How much charge puts CaH²⁰⁺'s 3dδ level at −200/9?

An electron in ℝ³ has H = −½Δ − λ(20/r_A + 1/r_B) in atomic units, with A and B fixed 0.3 apart. 3dδ is the lowest level with axial angular momentum 2. We enclose the coupling λ at which its energy is −200/9.

Bounds are rounded outwards (lower ones down, upper ones up), and the denominator ⟨P·WP⟩ is rounded down. Gaps come from the printed bounds.

Put ξ = (r_A+r_B)/0.3, η = (r_B−r_A)/0.3 and ψ = (x+iy)²e^(−ξ)P(ξ,η), with AB along z. Times 2r_Ar_B, the equation becomes LP = λWP, with W = 6.3ξ + 5.7η ≥ 0.6 and
LP = −(ξ²−1)(P_ξξ − 2P_ξ) − 6ξ(P_ξ − P) − (1−η²)(P_ηη − P) + 6ηP_η.
L is symmetric for the weight [(ξ²−1)(1−η²)]²e^(−2ξ), under which ξ and η are independent, with ⟨ξ⟩ = 77/26, ⟨ξ²⟩ = 257/26, ⟨η²⟩ = 1/7, ⟨η⁴⟩ = 1/21, ⟨η⁶⟩ = 5/231, ⟨η⁸⟩ = 5/429 and ⟨η¹⁰⟩ = 1/143.

λ is the lowest eigenvalue of this problem, and Temple's bound needs a floor ρ under the second. The values of 1/λ are the eigenvalues of the attraction relative to −½Δ + 200/9. For one charge Z they are (3/20)Z times 1/3 (once), 1/4, 1/5, …, from hydrogen's levels at m = 2. By Weyl's inequality, the sum's second is at most A's second plus B's first. So 1/λ₂ ≤ (3)(1/4) + (3/20)(1/3), and ρ = 5/4 will do. Adding the two top ones already gives λ ≥ 20/21.

L acts as
L(1) = 1 + 6ξ − η²,
L(η) = 7η + 6ξη − η³,
L(η²) = −2 + 15η² + 6ξη² − η⁴,
L(η³) = −6η + 25η³ + 6ξη³ − η⁵,
so P = 10 + 9η + 4η² + η³ has LP = 2 + 60ξ + 57η + 54ξη + 50η² + 24ξη² + 16η³ + 6ξη³ − 4η⁴ − η⁵ and WP = 63ξ + 57η + 56.7ξη + 51.3η² + 25.2ξη² + 22.8η³ + 6.3ξη³ + 5.7η⁴.
Then ⟨P·LP⟩/⟨P·WP⟩ ≈ 2397.610/2498.037, the mean, is between 0.95979 and 0.9598, so λ ≤ 0.9598. The residual f = LP − 0.96WP is
2 − 0.48ξ + 2.28η − 0.432ξη + 0.752η² − 0.192ξη² − 5.888η³ − 0.048ξη³ − 9.472η⁴ − η⁵.
Averaged over η, f² is about 3.650 − 1.652ξ + 0.2872ξ², and its exact coefficients give ⟨f²⟩ ≤ 1.60. The variance is at most ⟨f²/W⟩/⟨P·WP⟩, and W ≥ 0.6 puts that under 1.60/(0.6×2498.037) ≤ 0.00107. Temple's bound, mean − variance/(ρ − mean), is λ ≥ 0.95979 − 0.00107/(5/4 − 0.9598) ≥ 0.9561.

Goerisch's device recovers what W ≥ 0.6 wastes: for any polynomial w, ⟨f²/W⟩ ≤ 2⟨fw⟩ − ⟨Ww²⟩ + ⟨(f−Ww)²⟩/0.6. From 2.67 at w = 0, the best w of degrees (0,1) in ξ and η gives 2.16 (λ ≥ 0.95681), (1,2) gives 0.637 (λ ≥ 0.95891), (1,4) gives 0.197 (λ ≥ 0.95951), (2,6) gives 0.109 (λ ≥ 0.95963) and (4,8) gives 0.0834 (λ ≥ 0.95967).

At w = 0, dropping any term but the 10 from 10 + 9η + 4η² + η³ leaves only λ ≤ 0.998 without 9η, [0.672, 0.964] without 4η² and [0.942, 0.960] without η³.

Lehmann's method maximizes Temple's bound over all P of given degrees in ξ and η, still with ρ = 5/4. The small w has the same degrees as P, and the large w, which the gap refers to, one more in ξ and two more in η. Each row raises whichever degree turns out to help more.
degrees | λ ≥ (small w) | λ ≥ (large w) | λ ≤ | gap/λ | time
(0,0) | none | 0.882 | 0.999 | 12% | 2 ms
(0,1) | 0.855 | 0.952 | 0.963 | 1.1% | 3 ms
(0,2) | 0.95113 | 0.95901 | 0.95986 | 0.089% | 5 ms
(0,3) | 0.95883 | 0.95961 | 0.95976 | 0.016% | 6 ms
(1,3) | 0.959556 | 0.959697 | 0.959736 | 0.0041% | 20 ms
(2,3) | 0.959629 | 0.959714 | 0.959735 | 0.0022% | 40 ms
(2,4) | 0.9597123 | 0.9597272 | 0.9597327 | 0.00057% | 60 ms
(3,4) | 0.9597258 | 0.9597309 | 0.9597326 | 0.00018% | 0.1 s
(4,4) | 0.95972897 | 0.95973183 | 0.95973249 | 6.9×10⁻⁵% | 0.2 s

By scaling, charges 20 and 1 at the distance 0.3λ have the energy (−200/9)/λ². By the virial theorem, distance times energy falls as they part, so CaH²⁰⁺ at 0.3 has 3dδ below (−200/9)/0.959733 ≤ −23.15.